Choosing moments to bound the energy of an acyclic C₁₂H₁₄ hydrocarbon in the extended Hubbard model

The molecule is C₁₂H₁₄, with the SMILES C=CC(=C)C=CC=C(C=C)C=C. Its 12 carbons, numbered in that order, have one π orbital each, and the 11 bonds are 1–2–3–4, 5–6–7–8–9–10, 11–12, 3–5 and 8–11. The Hamiltonian is H = −t Σ hᵢⱼ + U Σ nᵢ↑nᵢ↓ + V Σ (nᵢ − 1)(nⱼ − 1), where hᵢⱼ = Σσ (c†ᵢσ cⱼσ + h.c.) hops along a bond. Here t = 1, U = 8 and V = 1 on the bonds, so energies are in units of t.

E₀ is the lowest energy of this finite lattice model with 12 π electrons. Which of 11 families of constraints raise a lower bound on it most cheaply?

Bounds are rounded outwards (lower ones down, upper ones up). Unless stated otherwise, gaps and percentages come from the printed numbers.

The Hückel levels are ±2.0816, ±1.8861, ±1.2325, ±1, ±0.7115 and ±0.2904, so 12 free electrons close a shell below a gap of 0.5808, at a total of −14.40. With the interaction, the best determinant found, which breaks spin symmetry with |n↑ − n↓| up to 0.96, gives E₀ ≤ −3.064, and a Lanczos vector of spin 0 over 853,776 determinants gives E₀ ≤ −4.148. Their difference, 1.084, serves as the correlation energy.

A ground state makes the matrix ⟨A†B⟩ positive semidefinite for A, B in any list of operators, and has ⟨A†(Σnᵢ − 12)⟩ = 0, so the least ⟨H⟩ under these conditions is a lower bound. The first list has 1, cᵢσ, nᵢ, nᵢ↑nᵢ↓, cᵢ↑cᵢ↓, the spins Sᵢ and their adjoints. Averaging over spin rotations, particle–hole conjugation and the symmetry (9↔11, 10↔12) leaves 228 unknown moments, and the bound is −14.405, which up to rounding is no better than dropping the interaction. No state has the optimal moments found. They make atom 2 empty, single and double with probabilities p₀ = 0.000, p₁ = 1.000 and p₂ = 0.000, for which Cauchy–Schwarz limits √(⟨h₁₂⟩² + ⟨h₂₃⟩²) to √(8p₁)(√p₀ + √p₂) = 0.00, yet they have √(1.825² + 0.803²) = 1.99.

At atom 3 the equations of motion are
  [c₃↑, H] = −c₂↑ − c₄↑ − c₅↑ + 8n₃↓c₃↑ + φc₃↑,
  [n₃↓c₃↑, H] = 8n₃↓c₃↑ + φn₃↓c₃↑ − (n₃↓c₂↑ − S⁻₃c₂↓ + c†₂↓c₃↑c₃↓) − (n₃↓c₄↑ − S⁻₃c₄↓ + c†₄↓c₃↑c₃↓) − (n₃↓c₅↑ − S⁻₃c₅↓ + c†₅↓c₃↑c₃↓),
where φ = (n₂ − 1) + (n₄ − 1) + (n₅ − 1) is the potential of the other atoms.
They suggest some of these 11 candidates, each taken together with adjoints, spin-rotated images and i ↔ j:
- Hubbard operators: nᵢ↓cᵢ↑ on the 12 atoms
- bond hops: c†ᵢσ cⱼσ′ on the 11 bonds
- spin-dressed electrons: Sᶻᵢcⱼ↑ + S⁻ᵢcⱼ↓ on the 11 bonds
- charge-dressed electrons: nᵢcⱼ↑ on the 11 bonds
- pair-dressed holes: c†ⱼ↓cᵢ↑cᵢ↓ on the 11 bonds
- exchange operators: Sᵢ·Sⱼ on the 11 bonds
- spin twists: Sᵢ×Sⱼ on the 11 bonds
- distant pair dressings: c†ₖ↓cᵢ↑cᵢ↓ on the 12 pairs i, k two bonds apart
- distant pairs: cᵢσ cₖσ′ on the 12 pairs i, k two bonds apart
- three-site operators: the spin-½ parts of c†cc, one factor per atom, on the 12 connected triples
- two-site density matrices: ρ ⪰ 0 on the 11 bonds

Each round tries every candidate left. The table gives the share of the remaining gap that it closes, and in brackets the moments that it adds. Of those that close at least 2% and a third of the round's largest share, the best per added moment is kept. A row ends when its family is kept. We stop after six rounds. Figures for sets whose bounds aren't printed use unrounded values.

candidate | round 1 | round 2 | round 3 | round 4 | round 5 | round 6
Hubbard operators | 84% (68) | 71% (59)
bond hops | 91% (222) | 82% (222) | 42% (222) | 47% (212) | 48% (269)
spin-dressed electrons | 0% (152) | 38% (143) | 50% (219)
charge-dressed electrons | 78% (152) | 58% (143) | 44% (219) | 36% (333) | 49% (333) | 15% (323)
pair-dressed holes | 61% (134) | 25% (134) | 7% (210) | 1% (343) | 3% (343) | 7% (323)
exchange operators | 0% (115) | 0% (115) | 0% (115) | 0% (115) | <0.1% (105) | 0.1% (162)
spin twists | 0% (39) | 30% (39) | 0.1% (39) | 33% (39)
distant pair dressings | 0% (177) | 13% (177) | 4% (258) | 1% (402) | 1% (402) | 2% (402)
distant pairs | 0% (193) | 10% (193) | 0% (174) | 25% (174) | <0.1% (174) | 0% (146)
three-site operators | 0% (848) | 20% (848) | 14% (1053) | 39% (1447) | 10% (1447) | 32% (1326)
two-site density matrices | 50% (9)

round | added | moments | largest block | seconds for the kept set | E₀ ≥ | gap/correlation energy
1 | two-site density matrices | 237 | 11 | 0.3 | −9.313 | 476%
2 | Hubbard operators | 296 | 20 | 0.3 | −5.628 | 137%
3 | spin-dressed electrons | 515 | 38 | 0.3 | −4.883 | 68%
4 | spin twists | 554 | 38 | 0.5 | −4.644 | 46%
5 | bond hops | 823 | 38 | 0.7 | −4.406 | 24%
6 | charge-dressed electrons | 1146 | 56 | 1.6 | −4.368 | 20%

The spin-dressed electrons work together with the two-site density matrices: they raise the bound by under 0.001 in round 1, but by 1.966 in round 2. Once the Hubbard operators are in, the gain from bond hops falls from 4.258 to 0.618. Leaving one family out of the final set multiplies its gap by 1.03 (two-site density matrices), 1.81 (Hubbard operators), 2.1 (spin-dressed electrons), 1.53 (spin twists), 1.14 (bond hops) and 1.17 (charge-dressed electrons).

Here are some uncertified moments of the optima found, beside the symmetry-averaged trial state's. Some spin correlations are left out.

moment | round 1 | round 2 | round 6 | trial state
⟨n₁↑n₁↓⟩ | 0.048 | 0.037 | 0.033 | 0.032
⟨n₂↑n₂↓⟩ | 0.048 | 0.057 | 0.047 | 0.045
⟨n₃↑n₃↓⟩ | 0.048 | 0.071 | 0.061 | 0.057
⟨n₄↑n₄↓⟩ | 0.043 | 0.025 | 0.028 | 0.029
⟨n₅↑n₅↓⟩ | 0.048 | 0.057 | 0.048 | 0.044
⟨h₁₂⟩ | 1.175 | 1.024 | 0.926 | 0.932
⟨h₂₃⟩ | 1.175 | 0.717 | 0.516 | 0.461
⟨h₃₄⟩ | 1.111 | 0.826 | 0.788 | 0.849
⟨h₃₅⟩ | 1.174 | 0.826 | 0.639 | 0.503
⟨h₅₆⟩ | 1.180 | 0.897 | 0.807 | 0.820
⟨S₁·S₂⟩ | – | – | −0.612 | −0.632
⟨S₂·S₃⟩ | – | – | −0.212 | −0.185
⟨S₃·S₄⟩ | – | – | −0.479 | −0.548
⟨S₃·S₅⟩ | – | – | −0.303 | −0.222

The mean occupations per one-electron orbital, each rounded on its own, are:

level | round 1 | round 2 | round 6 | trial state
−2.0816 | 1.913 | 1.794 | 1.658 | 1.630
−1.8861 | 1.954 | 1.755 | 1.626 | 1.594
−1.2325 | 1.876 | 1.623 | 1.532 | 1.488
−1.0000 | 1.863 | 1.554 | 1.484 | 1.476
−0.7115 | 1.793 | 1.433 | 1.414 | 1.389
−0.2904 | 1.614 | 1.193 | 1.234 | 1.238
0.2904 | 0.386 | 0.807 | 0.766 | 0.762
0.7115 | 0.207 | 0.567 | 0.586 | 0.611
1.0000 | 0.137 | 0.446 | 0.516 | 0.524
1.2325 | 0.124 | 0.377 | 0.468 | 0.512
1.8861 | 0.046 | 0.245 | 0.374 | 0.406
2.0816 | 0.087 | 0.206 | 0.342 | 0.370

With the multipliers checked in interval arithmetic, the families kept give −4.368 ≤ E₀ ≤ −4.148. For other values of V, here is the bracket with the first list and Hubbard operators, and the share of it that one more family closes.

V | 0 | 2 | 4 | 8
E₀ ≤ | −3.710 | −4.697 | −6.475 | −41.532
E₀ ≥ | −4.730 | −7.383 | −13.819 | −45.211
bond hops | 7% | 68% | 84% | 87%
spin-dressed electrons | 58% | 21% | 3% | 3%
charge-dressed electrons | 20% | 64% | 72% | 87%
pair-dressed holes | 5% | 3% | 1% | 4%
exchange operators | 0% | 0% | 0% | 0%
spin twists | 0% | 0% | 0% | 0%
distant pair dressings | 1% | 18% | 15% | 15%
distant pairs | 0% | 0% | 0% | 0%
three-site operators | 12% | 6% | 0.3% | 34%
two-site density matrices | 0% | 15% | 17% | 10%